An electron in a tetragonal nanocrystal with 14 facets

In nm, the crystal is cut out by x ≤ 5, z ≤ 6 and x + 2z ≤ 13, with their images under all sign changes and the exchange of x and y. Bound the lowest eigenvalue λ of the continuum −∇² with hard walls, and the confinement energy 38.1λ/m meV for an effective mass of m = 0.1 electron masses.

Bounds are rounded outwards (lower ones down, upper ones up). Gaps, percentages and energies in meV come from the printed bounds.

facet | copies | corners | area | distance from (0, 0, 0) | copies×area/distance
x = 5 | 4 | (5, −5, −4), (5, 5, −4), (5, 5, 4), (5, −5, 4) | 80 | 5 | 64
z = 6 | 2 | (−1, −1, 6), (1, −1, 6), (1, 1, 6), (−1, 1, 6) | 4 | 6 | 4/3
x + 2z = 13 | 8 | (1, −1, 6), (5, −5, 4), (5, 5, 4), (1, 1, 6) | 12√5 | 13√5/5 | 480/13

The volume is 1600/3 + 16 + 416 = 2896/3, and a ball of that volume has a lower level (Faber–Krahn), so λ ≥ 0.2625. A trial state that is constant on scaled copies of the surface gives λ ≤ π²Σ(area/distance)/(3×volume) ≈ π²×102.256/(3×965.333), at most 0.3485.

The section at height z or −z has the area S = 100 for 0 ≤ z ≤ 4 and 676 − 208z + 16z² for 4 ≤ z ≤ 6. By Faber–Krahn in the plane it costs at least V = (2.4048255…)²π/S, so the lowest level of −f″ + Vf is a lower bound. With each slab's least V, integrate −f″ + Vf = 0.253f downwards from f(6) = 0:

down to z | largest S | V ≥ | −f′/f
5.6 | 12.96 | 1.40 | 2.65
5.2 | 27.04 | 0.671 | 1.38
4.8 | 46.24 | 0.392 | 0.928
4.4 | 70.56 | 0.257 | 0.678
4 | 100.0 | 0.181 | 0.510
3.6 | 100.0 | 0.181 | 0.399
3.2 | 100.0 | 0.181 | 0.319
2.8 | 100.0 | 0.181 | 0.257
2.4 | 100.0 | 0.181 | 0.207
2 | 100.0 | 0.181 | 0.164
1.6 | 100.0 | 0.181 | 0.127
1.2 | 100.0 | 0.181 | 0.093
0.8 | 100.0 | 0.181 | 0.062
0.4 | 100.0 | 0.181 | 0.033
0 | 100.0 | 0.181 | 0.0036

With no node and f still growing at the middle, λ ≥ 0.253. Among states even under x → −x, y → −y and z → −z, Liu's Crouzeix–Raviart bound (9832 faces) puts the first two levels above 0.272 and 0.817. Given the second, Lehmann–Goerisch turns each Ritz upper bound into a lower one, here with polynomials on 78 tetrahedra:

degree | functions | lower | upper | gap/upper | time
2 | 105 | 0.2853 | 0.2902 | 1.7% | 20 ms
3 | 351 | 0.28691 | 0.28711 | 0.070% | 30 ms
4 | 830 | 0.286975 | 0.287005 | 0.010% | 80 ms
6 | 2799 | 0.2869864 | 0.2869909 | 0.0016% | 0.4 s

With 0.2869864 ≤ λ ≤ 0.2869909, the energy is 109.341 to 109.344 meV, of which Faber–Krahn proves 91% and the slices 88%. The lowest level that is odd under x → −x lies in [0.593534, 0.593614], by the same method, so it is 116.79 to 116.83 meV higher. The lowest level that is odd under z → −z lies in [0.55044, 0.55060], by the same method, so it is 100.37 to 100.44 meV higher.